Sturmian bounds for BeHeH₃⁸⁺ as a piece of the body-centred cubic lattice

Nuclei 1–5, of charges 2, 1, 1, 1, 4, are fixed at (0,1,0), (1,0,1), (1,2,1), (2,1,0) and (3,2,1), in units of 0.8/√3. An electron in ℝ³, at distances r₁, …, r₅ from them, has H = −½Δ − 2/r₁ − 1/r₂ − 1/r₃ − 1/r₄ − 4/r₅ in atomic units. We enclose its ground energy E.

Bounds are rounded outwards (lower ones down, upper ones up), and the ratios Mv/v up for E's lower bound and down for its upper one. Gaps and percentages of −E come from the printed bounds.

The point group is C₁, and no two sites are equivalent. The table gives the distances Rᵢⱼ, the potential of the other charges Zⱼ, and ⟨H⟩ (rounded up) in each nucleus's own 1s orbital. Distances, overlaps and matrices are shown rounded, but used unrounded.
site | to 1 | to 2 | to 3 | to 4 | to 5 | Σ Zⱼ/Rᵢⱼ | 1s energy
1 | 0 | 0.8 | 0.8 | 0.924 | 1.53 | 6.19 | −7.82
2 | 0.8 | 0 | 0.924 | 0.8 | 1.31 | 7.89 | −6.18
3 | 0.8 | 0.924 | 0 | 0.8 | 0.924 | 9.16 | −6.65
4 | 0.924 | 0.8 | 0.8 | 0 | 0.8 | 9.67 | −6.78
5 | 1.53 | 1.31 | 0.924 | 0.8 | 0 | 4.40 | −12.3
Site 5 gives E ≤ −12.3, and merging all 9 units of charge gives E ≥ −40.5.

In the inner product of −½Δ + k²/2, k/rᵢ = Σₙ Pᵢₙ/n, where Pᵢₙ projects on the n² Sturmians of shell n about site i (hydrogen orbitals, all with exponent k). So H ≥ −k²/2 exactly when K = Σ ZᵢPᵢₙ/n is at most k (Birman–Schwinger). Past shell N, replacing 1/n by 1/(N+1) raises K and gives a lower bound on E, while replacing it by 0 gives an upper bound. As Σₙ Pᵢₙ = 1, either leaves a finite matrix.

For N = 1, K ≤ 4.5 + ½Σ ZᵢPᵢ₁, and that sum's nonzero eigenvalues are those of Mᵢⱼ = S(Rᵢⱼ)Zⱼ, with the overlap S(R) = (1+kR)e^(−kR). For a positive v, the top one lies between the least and greatest (Mv)ᵢ/vᵢ (Collatz–Wielandt). At k = 6.6, S(0.8) = 0.032, S(0.924) = 0.016, S(1.31) = 0.0017 and the rest are under 0.0005. Here are M and a v:
M | 1 | 2 | 3 | 4 | 5 | v | Mv/v
1 | 2 | 0.032 | 0.032 | 0.016 | 0.002 | 1 | 2.082
2 | 0.064 | 1 | 0.016 | 0.032 | 0.007 | 1 | 1.119
3 | 0.064 | 0.016 | 1 | 0.032 | 0.064 | 1 | 1.176
4 | 0.032 | 0.032 | 0.032 | 1 | 0.128 | 1 | 1.224
5 | 0.001 | 0.002 | 0.016 | 0.032 | 4 | 1 | 4.051
So K ≤ 4.5 + 4.051/2 ≤ 6.6, and E ≥ −21.78.
For the upper bound, K ≥ Σ ZᵢPᵢ₁. At k = 4, S(0.8) = 0.171, S(0.924) = 0.117, S(1.31) = 0.033 and S(1.53) = 0.016. Here are M and a v:
M | 1 | 2 | 3 | 4 | 5 | v | Mv/v
1 | 2 | 0.171 | 0.171 | 0.117 | 0.062 | 0 | –
2 | 0.342 | 1 | 0.117 | 0.171 | 0.134 | 0 | –
3 | 0.342 | 0.117 | 1 | 0.171 | 0.467 | 0 | –
4 | 0.233 | 0.171 | 0.171 | 1 | 0.685 | 1 | 4.424
5 | 0.031 | 0.033 | 0.117 | 0.171 | 4 | 5 | 4.034
So K reaches 4.034 ≥ 4, and E ≤ −8.

More shells, with k tuned, give these bounds in interval arithmetic.
N | functions | tail 9/(N+1) | lower | upper | gap/(−E) | time
1 | 5 | 9/2 | −21.2 | −8.2 | 105% | 40 ms
2 | 25 | 3 | −16.2 | −9.2 | 56% | 30 ms
3 | 70 | 9/4 | −14.3 | −10.5 | 31% | 40 ms
4 | 150 | 9/5 | −13.5 | −11.3 | 18% | 60 ms
6 | 455 | 9/7 | −12.87 | −12.09 | 6.3% | 0.2 s
8 | 1020 | 1 | −12.71 | −12.31 | 3.2% | 1.0 s
10 | 1925 | 9/11 | −12.64 | −12.41 | 1.9% | 3.9 s
From N = 6 to 10 the gap falls like N^−2.4. The upper bound passes site 5's −12.3 by N = 8. An uncertified Ritz calculation in 278 Gaussians gives −12.55.

A cut only misprices the weight beyond it. Here, uncertified, are the N = 10 trial state's weights ⟨Pᵢₙ⟩ in percent, the Gaussians' ⟨1/rᵢ⟩ = −∂E/∂Zᵢ, and the same derivative of the N = 2 lower bound.
site | n=1 | 2 | 3 | 4 | 5 | 6 | 7 | n>7 | ⟨1/rᵢ⟩ | at N=2
1 | 0.2 | 1.5 | 6.4 | 16.5 | 22.7 | 15.6 | 8.4 | 28.7 | 0.702 | 1.86
2 | 0.4 | 3.3 | 12.7 | 24.5 | 21.2 | 9.9 | 7.0 | 21.0 | 0.821 | 1.86
3 | 2.9 | 14.5 | 30.5 | 23.3 | 8.5 | 5.8 | 3.2 | 11.3 | 1.18 | 1.89
4 | 5.7 | 22.4 | 33.4 | 16.4 | 6.8 | 4.0 | 2.6 | 8.7 | 1.37 | 1.94
5 | 90.0 | 8.4 | 1.3 | 0.3 | <0.1 | <0.1 | <0.1 | <0.1 | 3.85 | 5.56
So ⟨−½Δ⟩ ≈ −12.55 + 2×0.702 + 0.821 + 1.18 + 1.37 + 4×3.85 ≈ 7.6. Cutting only some sites from 6 shells to 2 drops the lower bound from −12.87 to −14.29 for {1} (11% of −E), −13.46 for {2} (4.8%), −13.25 for {3} (3.1%), −13.17 for {4} (2.4%) and −12.87 for {5} (the same to these digits).

Changing the charge of {4}, at N = 6:
charge | E
0.25 | [−11.86, −11.09]
0.5 | [−12.19, −11.42]
0.75 | [−12.53, −11.75]
1 | [−12.87, −12.09]
1.25 | [−13.21, −12.43]
1.5 | [−13.56, −12.79]
E is concave in it, with slope −⟨1/r₄⟩. So the chords from 1 to 0.25 and 1.5 prove 0.30 ≤ ⟨1/r₄⟩ ≤ 2.94.